Li₃He¹⁰⁺ as an irregular cluster: a lower bound from the local energy, built term by term

An electron moves around these fixed nuclei, with positions (x, y, z) in bohr:
  1: charge 2 at (−0.16, 0.3, −0.08)
  2: charge 3 at (−0.17, −0.03, 0.16)
  3: charge 3 at (−0.07, −0.16, −0.15)
  4: charge 3 at (0.29, 0.09, 0.02)
E is the ground-state energy. In atomic units, without the constant repulsion between the nuclei, H = −∇²/2 + V, where V is the sum over the nuclei of −(charge)/(distance from the nucleus). Write Δ for ∇².
A variational calculation with many Gaussians gives E ≈ −24.82 (computed). The task is to prove a lower bound without a basis set.

Terms that are alike share a coefficient, and are written as sums:
  Σ is over all the nuclei
  Σ_A is over nucleus 1
  Σ_B is over nucleus 2
  Σ_C is over nucleus 3
  Σ_D is over nucleus 4
  Σ_K is over the pair (2, 3), 0.35 apart
  Σ_L is over the pair (1, 2), 0.41 apart
  Σ_M is over the pair (1, 3), 0.47 apart
  Σ_N is over the pair (3, 4), 0.47 apart
  Σ_P is over the pair (2, 4), 0.50 apart
  Σ_T is over the triple (1, 2, 3)
Inside a sum, a, b and d are the electron's distances from the first, second and third nucleus. So |∇a| = 1 and Δa = 2/a, and c = ∇a·∇b is the cosine of the angle between the directions to the two nuclei. Also r² = x² + y² + z².

The local energy of φ = exp(−S) is
  W = Hφ/φ = V + ΔS/2 − |∇S|²/2.
For any state ψ, integration by parts gives ⟨ψ|H − W|ψ⟩ = ∫|∇ψ − ψ∇φ/φ|²/2 ≥ 0, so E ≥ inf W (Barta's inequality). Here S must be finite inside the region. It may have cusps, but no kink across a surface, which would add a delta function to W. W is concave in the coefficients of S, so optimizing them is a convex problem with one constraint for each configuration, and only a few constraints are active. Adding a multiple of f to S changes W at the rate Δf/2 − ∇S·∇f. It can raise the best bound by at most its coefficient times the sum of these rates, weighted by the active constraints' Lagrange multipliers. Limits are for ε → 0⁺. Where W diverges, the constraint is that its leading coefficient is not negative, and the rates are those of that coefficient. The rates use the printed coefficients. Multipliers and optimized values are only computed. The multipliers add up to 1, apart from those where W diverges, and negligible ones are left out. “Proved” means that W ≥ the bound was verified for all configurations by interval arithmetic on boxes, with 1/r as a coordinate far away, and with each pole bounded through its coefficient. Proved bounds are rounded down, and the gaps and their percentages come from the bounds and E as printed.

Start with S = α Σ_A(a) + β Σ_B(a) + γ Σ_C(a) + δ Σ_D(a), a product of orbitals on all the nuclei. W's poles at the nuclei must not be negative, so α ≥ 2, β ≥ 3, γ ≥ 3 and δ ≥ 3. But far away all the ∇a are parallel, so |∇S|² tends to at least 121, and the best bound is only −121/2. S needs each cusp only near its own nucleus.

Each new term comes from a scan of simple ones, with additive constants sized from the variational calculation. Every candidate in turn is added, with all the coefficients roughly optimized, and one is picked by how close its bound comes to the computed E, with a penalty for a long formula. The other candidates shown are sampled afterwards, favouring those that gain, but leaving out any that beat it or nearly tie. Pairs of the candidates shown are tried too, though some may be skipped. A pair is kept only if it looks clearly better than those tried that include the term picked and have no tiny coefficient. The search also tries dropping a term that it added earlier, or changing any additive constant in it. These tries are reported only when they are adopted.

Round 1. About 470 candidates are tried for a term ηf, including these:
  f = ln(Σ_A(exp(−1.5a)) + Σ_B(exp(−1.5a)) + 1.5 Σ_C(exp(−1.5a)) + Σ_D(exp(−1.5a))).
  f = Σ_P(1/(a + b)), Δf = Σ_P(−2/(a(a + b)²) − 2/(b(a + b)²) + 4(1 + c)/(a + b)³).
  f = Σ_P(a/(0.3 + b)), Δf = Σ_P(2/(a(0.3 + b)) − 2a/(b(0.3 + b)²) − 2c/(0.3 + b)² + 2a/(0.3 + b)³).
  f = ln(0.5 Σ_A(exp(−3a)) + Σ_B(exp(−3a)) + Σ_C(exp(−3a)) + Σ_D(exp(−3a))).
With all the coefficients optimized again:
  f | best η | bound
  ln(Σ_A(exp(−1.5a)) + Σ_B(exp(−1.5a)) + 1.5 Σ_C(exp(−1.5a)) + Σ_D(exp(−1.5a))) | −7.3 | −26.4
  Σ_P(1/(a + b)) | −0.16 | −52.8
  Σ_P(a/(0.3 + b)) | −1.6 | −46.1
  ln(0.5 Σ_A(exp(−3a)) + Σ_B(exp(−3a)) + Σ_C(exp(−3a)) + Σ_D(exp(−3a))) | −1.6 | −25.6
Keep ln(0.5 Σ_A(exp(−3a)) + Σ_B(exp(−3a)) + Σ_C(exp(−3a)) + Σ_D(exp(−3a))), so that S = α Σ_A(a) + β Σ_B(a) + γ Σ_C(a) + δ Σ_D(a) + η ln(0.5 Σ_A(exp(−3a)) + Σ_B(exp(−3a)) + Σ_C(exp(−3a)) + Σ_D(exp(−3a))).
With η = −1.56, δ = 0.2, γ = 0.46, β = 0.49 and α = 0.25, E ≥ −25.59 is proved, which leaves a gap of 0.77 to the computed E.
At the optimum, the active constraints are:
  (1) (0, 0.1, −0.19), 0.27 from nucleus 3: multiplier 0.42
  (2) (−0.154, −0.04, 0.295), 0.14 from nucleus 2: multiplier 0.35
  (3) (−0.01, −0.25, −0.22), 0.13 from nucleus 3: multiplier 0.15
  (4) (0.03, −0.2, 0.11), 0.27 from nucleus 2: multiplier 0.08

Round 2. About 420 candidates are tried for a term ζf, including these:
  f = Σ_L((a − b)²/(a + b)²), Δf = Σ_L(4(a − b)/(a(a + b)²) − 4(a − b)/(b(a + b)²) + 4(1 − c)/(a + b)² − 4(a − b)²/(a(a + b)³) − 4(a − b)²/(b(a + b)³) + 12(1 + c)(a − b)²/(a + b)⁴).
  f = √(0.3 + r²), Δf = 3/√(0.3 + r²) − r²/((0.3 + r²)√(0.3 + r²)).
  f = Σ_L(ln(0.3 + (a − b)²)), Δf = Σ_L(4(a − b)/(a(0.3 + (a − b)²)) − 4(a − b)/(b(0.3 + (a − b)²)) + 4(1 − c)/(0.3 + (a − b)²) + 8(a − b)²(c − 1)/(0.3 + (a − b)²)²).
  f = Σ_C(ln(0.1 + a)), Δf = Σ_C(2/(a(0.1 + a)) − 1/(0.1 + a)²).
  f = ln(Σ(1/(0.5 + a²))), for which, with m for the sum, ∇m = Σ((−2a/(0.5 + a²)²)∇a), Δm = Σ(8a²/(0.5 + a²)³ − 6/(0.5 + a²)²) and Δf = Δm/m − |∇m|²/m².
  f = Σ_P(ab/(0.1 + a + b)), Δf = Σ_P(2a/(b(0.1 + a + b)) + 2b/(a(0.1 + a + b)) + 2c/(0.1 + a + b) − 2a(2 + c)/(0.1 + a + b)² − 2b(2 + c)/(0.1 + a + b)² + 4ab(1 + c)/(0.1 + a + b)³).
  f = ln(Σ_A(exp(−1.5a)) + Σ_B(exp(−1.5a)) + Σ_C(exp(−1.5a)) + 0.03 Σ_D(exp(−1.5a))).
With all the coefficients optimized again:
  f | rates at (1), (2), (3), (4) | weighted sum | best ζ | bound
  Σ_L((a − b)²/(a + b)²) | 0.78, 2.0, 0.73, 0.43 | 1.2 | 0.011 | −25.56
  √(0.3 + r²) | 1.2, −0.52, −0.60, 0.90 | 0.30 | 1.5 | −25.20
  Σ_L(ln(0.3 + (a − b)²)) | 0.19, −7.1, 1.4, −4.1 | −2.5 | no gain (meaning under about 1% of what is left to gain)
  Σ_C(ln(0.1 + a)) | 0.20, −6.7, 0.95, −1.6 | −2.2 | −0.025 | −25.52
  ln(Σ(1/(0.5 + a²))) | −2.1, 1.1, 1.3, −0.72 | −0.36 | −0.78 | −25.32
  Σ_P(ab/(0.1 + a + b)) | −0.22, 0.51, −1.4, −0.26 | −0.14 | no gain
  ln(Σ_A(exp(−1.5a)) + Σ_B(exp(−1.5a)) + Σ_C(exp(−1.5a)) + 0.03 Σ_D(exp(−1.5a))) | −1.5, 0.88, 0.87, 0.32 | −0.17 | −0.38 | −25.52
Keep √(0.3 + r²), so that S = α Σ_A(a) + β Σ_B(a) + γ Σ_C(a) + δ Σ_D(a) + η ln(0.5 Σ_A(exp(−3a)) + Σ_B(exp(−3a)) + Σ_C(exp(−3a)) + Σ_D(exp(−3a))) + ζ√(0.3 + r²).
With ζ = 1.5, η = −1.7, δ = −0.22, γ = 0.08, β = 0.1 and α = 0.115, E ≥ −25.22 is proved, which leaves a gap of 0.40.
At the optimum, the active constraints are:
  (1) (−0.01, 0.02, 0), 0.23 from nucleus 2: multiplier 0.374
  (2) (−0.17, 0.52, −0.1), 0.22 from nucleus 1: multiplier 0.31
  (3) (−0.033, −0.245, −0.211), 0.11 from nucleus 3: multiplier 0.16
  (4) (−0.22, −0.05, 0.27), 0.12 from nucleus 2: multiplier 0.15
  (5) (0.34, 0.1, 0.02), 0.051 from nucleus 4: multiplier 0.006

Round 3. About 410 candidates are tried for a term κf, including these:
  f = Σ_D(ln(0.1 + a²)), Δf = Σ_D(6/(0.1 + a²) − 4a²/(0.1 + a²)²).
  f = Σ_K(ln(0.03 + (a − b)²)), Δf = Σ_K(4(a − b)/(a(0.03 + (a − b)²)) − 4(a − b)/(b(0.03 + (a − b)²)) + 4(1 − c)/(0.03 + (a − b)²) + 8(a − b)²(c − 1)/(0.03 + (a − b)²)²).
  f = Σ_A(√(0.1 + a²)), Δf = Σ_A(3/√(0.1 + a²) − a²/((0.1 + a²)√(0.1 + a²))).
  f = Σ_K((a − b)³), Δf = Σ_K(−6a²/b + 30a + 6b²/a − 30b − 12ac + 12bc).
  f = ln(0.1 + r²), Δf = 6/(0.1 + r²) − 4r²/(0.1 + r²)².
  f = ln(Σ_A(exp(−2.5a)) + Σ_B(exp(−2.5a)) + 0.03 Σ_C(exp(−2.5a)) + Σ_D(exp(−2.5a))).
  f = Σ_M((a − b)⁴), Δf = Σ_M(8(a − b)³/a − 8(a − b)³/b + 24(1 − c)(a − b)²).
With all the coefficients optimized again:
  f | rates at (1), (2), (3), (4), (5) | weighted sum | best κ | bound
  Σ_D(ln(0.1 + a²)) | 13.6, −9.55, −6.09, −8.82, 23.0 | −0.034 | no gain
  Σ_K(ln(0.03 + (a − b)²)) | 72, 3.4, −31, −27, 12 | 19 | 0.0012 | −25.19
  Σ_A(√(0.1 + a²)) | 2.9, 0.10, −2.7, −1.8, −2.3 | 0.40 | 0.20 | −25.16
  Σ_K((a − b)³) | −0.067, −0.061, −2.1, 1.7, 0.038 | −0.12 | no gain
  ln(0.1 + r²) | 30, −12, −7.2, −8.9, −9.8 | 5.0 | 0.036 | −25.08
  ln(Σ_A(exp(−2.5a)) + Σ_B(exp(−2.5a)) + 0.03 Σ_C(exp(−2.5a)) + Σ_D(exp(−2.5a))) | −6.4, 6.2, 7.0, −0.52, −19 | 0.46 | 0.051 | −25.19
  Σ_M((a − b)⁴) | 0.12, −1.2, −2.5, 0.0091, 0.0053 | −0.73 | −0.11 | −25.17
Keep ln(0.1 + r²), so that S = α Σ_A(a) + β Σ_B(a) + γ Σ_C(a) + δ Σ_D(a) + η ln(0.5 Σ_A(exp(−3a)) + Σ_B(exp(−3a)) + Σ_C(exp(−3a)) + Σ_D(exp(−3a))) + ζ√(0.3 + r²) + κ ln(0.1 + r²).
With κ = 0.04, ζ = 1.9, η = −1.81, δ = −0.437, γ = −0.15, β = −0.13 and α = 0.04, E ≥ −25.09 is proved, which leaves a gap of 0.27.
At the optimum, the active constraints are:
  (1) (−0.069, 0.25, 0.215), 0.30 from nucleus 2: multiplier 0.49
  (2) (−0.04, −0.08, 0.05), 0.18 from nucleus 2: multiplier 0.19
  (3) (−0.14, 0.58, −0.05), 0.28 from nucleus 1: multiplier 0.15
  (4) (−0.02, −0.21, −0.16), 0.071 from nucleus 3: multiplier 0.13
  (5) (−0.24, −0.03, −0.01), 0.18 from nucleus 2: multiplier 0.04
  (6) (0.29 + ε, 0.09, 0.02), on nucleus 4: εW → δ − 1.9η − 3 (to three digits), multiplier 0.2

Round 4. About 400 candidates are tried for a term νf, including these:
  f = ln(30 Σ_A(exp(−6a)) + Σ_B(exp(−6a)) + Σ_C(exp(−6a)) + Σ_D(exp(−6a))).
  f = Σ_T(abd/(a + b + d)³).
  f = Σ_A(1/(0.03 + a²)), Δf = Σ_A(8a²/(0.03 + a²)³ − 6/(0.03 + a²)²).
  f = Σ_N(1/(a² + b²)), Δf = Σ_N(−12/(a² + b²)² + 8a²/(a² + b²)³ + 8b²/(a² + b²)³ + 16abc/(a² + b²)³).
  f = Σ_M(a/(1 + b)), Δf = Σ_M(2/(a(1 + b)) − 2a/(b(1 + b)²) − 2c/(1 + b)² + 2a/(1 + b)³).
With all the coefficients optimized again:
  f | rates at (1), (2), (3), (4), (5), (6) | weighted sum | best ν | bound
  ln(30 Σ_A(exp(−6a)) + Σ_B(exp(−6a)) + Σ_C(exp(−6a)) + Σ_D(exp(−6a))) | −3.3, −4.1, 14, −6.1, −9.2, −2.4 | −1.9 | −0.014 | −25.068
  Σ_T(abd/(a + b + d)³) | −0.11, −0.30, −0.12, 0.96, −0.56, 0 | −0.027 | no gain
  Σ_A(1/(0.03 + a²)) | 92, 39, 260, 55, 27, 0 | 100 | 0.00080 | −25.033
  Σ_N(1/(a² + b²)) | 31, −81, 17, 9.3, 30, 0 | 4.8 | no gain
  Σ_M(a/(1 + b)) | 0.81, −0.19, −1.1, −7.3, 1.6, 0 | −0.69 | −0.11 | −25.049
Keep Σ_A(1/(0.03 + a²)), so that S = α Σ_A(a) + β Σ_B(a) + γ Σ_C(a) + δ Σ_D(a) + η ln(0.5 Σ_A(exp(−3a)) + Σ_B(exp(−3a)) + Σ_C(exp(−3a)) + Σ_D(exp(−3a))) + ζ√(0.3 + r²) + κ ln(0.1 + r²) + ν Σ_A(1/(0.03 + a²)).
With ν = 0.0008, κ = 0.04, ζ = 1.9, η = −1.81, δ = −0.437, γ = −0.145, β = −0.129 and α = 0.05, E ≥ −25.05 is proved, which leaves a gap of 0.23.
At the optimum, the active constraints with the largest multipliers, apart from those where W diverges, are:
  (1) (−0.1, 0.32, 0.36), 0.41 from nucleus 2: multiplier 0.4
  (2) (−0.06, 0.17, 0.04), 0.20 from nucleus 1: multiplier 0.22
  (3) (0.016, −0.216, −0.14), 0.10 from nucleus 3: multiplier 0.21
  (4) (−0.05, −0.14, 0.08), 0.18 from nucleus 2: multiplier 0.09

Round 5. About 390 candidates are tried for a term τf, including these:
  f = Σ_B(ln(0.03 + a²)), Δf = Σ_B(6/(0.03 + a²) − 4a²/(0.03 + a²)²).
  f = ln(Σ_A(exp(−6a)) + Σ_B(exp(−6a)) + Σ_C(exp(−6a)) + 5 Σ_D(exp(−6a))).
  f = ln(Σ_A(exp(−4a)) + Σ_B(exp(−4a)) + 10 Σ_C(exp(−4a)) + Σ_D(exp(−4a))).
  f = x²y²/(0.3 + r²)², Δf = 2x²/(0.3 + r²)² + 2y²/(0.3 + r²)² − 44x²y²/(0.3 + r²)³ + 24r²x²y²/(0.3 + r²)⁴.
With all the coefficients optimized again:
  f | best τ | bound
  Σ_B(ln(0.03 + a²)) | no gain
  ln(Σ_A(exp(−6a)) + Σ_B(exp(−6a)) + Σ_C(exp(−6a)) + 5 Σ_D(exp(−6a))) | 0.030 | −24.975
  ln(Σ_A(exp(−4a)) + Σ_B(exp(−4a)) + 10 Σ_C(exp(−4a)) + Σ_D(exp(−4a))) | −0.056 | −25.015
  x²y²/(0.3 + r²)² | 0.057 | −25.023
Keep ln(Σ_A(exp(−6a)) + Σ_B(exp(−6a)) + Σ_C(exp(−6a)) + 5 Σ_D(exp(−6a))), so that S = α Σ_A(a) + β Σ_B(a) + γ Σ_C(a) + δ Σ_D(a) + η ln(0.5 Σ_A(exp(−3a)) + Σ_B(exp(−3a)) + Σ_C(exp(−3a)) + Σ_D(exp(−3a))) + ζ√(0.3 + r²) + κ ln(0.1 + r²) + ν Σ_A(1/(0.03 + a²)) + τ ln(Σ_A(exp(−6a)) + Σ_B(exp(−6a)) + Σ_C(exp(−6a)) + 5 Σ_D(exp(−6a))).
With τ = 0.03, ν = 0.0008, κ = 0.05, ζ = 1.94, η = −1.927, δ = −0.485, γ = −0.235, β = −0.203 and α = 0.02, E ≥ −24.979 is proved, which leaves a gap of 0.16.

So far, S = 0.02 Σ_A(a) − 0.203 Σ_B(a) − 0.235 Σ_C(a) − 0.485 Σ_D(a) − 1.927 ln(0.5 Σ_A(exp(−3a)) + Σ_B(exp(−3a)) + Σ_C(exp(−3a)) + Σ_D(exp(−3a))) + 1.94√(0.3 + r²) + 0.05 ln(0.1 + r²) + 0.0008 Σ_A(1/(0.03 + a²)) + 0.03 ln(Σ_A(exp(−6a)) + Σ_B(exp(−6a)) + Σ_C(exp(−6a)) + 5 Σ_D(exp(−6a)))
gives E ≥ −24.979. The gap is 0.64% of the binding energy, −E.

The search went further. Those steps are left out, as each gained little or was not proved, but they did lead to a better bound. The best one proved is E ≥ −24.969, which leaves a gap of 0.15, and comes from
  S = −0.006 Σ_A(a) − 0.252 Σ_B(a) − 0.28 Σ_C(a) − 0.535 Σ_D(a) − 2.01 ln(0.5 Σ_A(exp(−3a)) + Σ_B(exp(−3a)) + Σ_C(exp(−3a)) + Σ_D(exp(−3a))) + 2√(0.3 + r²) + 0.05 ln(0.1 + r²) + 0.0009 Σ_A(1/(0.03 + a²)) + 0.03 ln(Σ_A(exp(−6a)) + Σ_B(exp(−6a)) + Σ_C(exp(−6a)) + 5 Σ_D(exp(−6a))) + 0.02 ln(0.2 Σ_A(exp(−6a)) + Σ_B(exp(−6a)) + Σ_C(exp(−6a)) + Σ_D(exp(−6a))).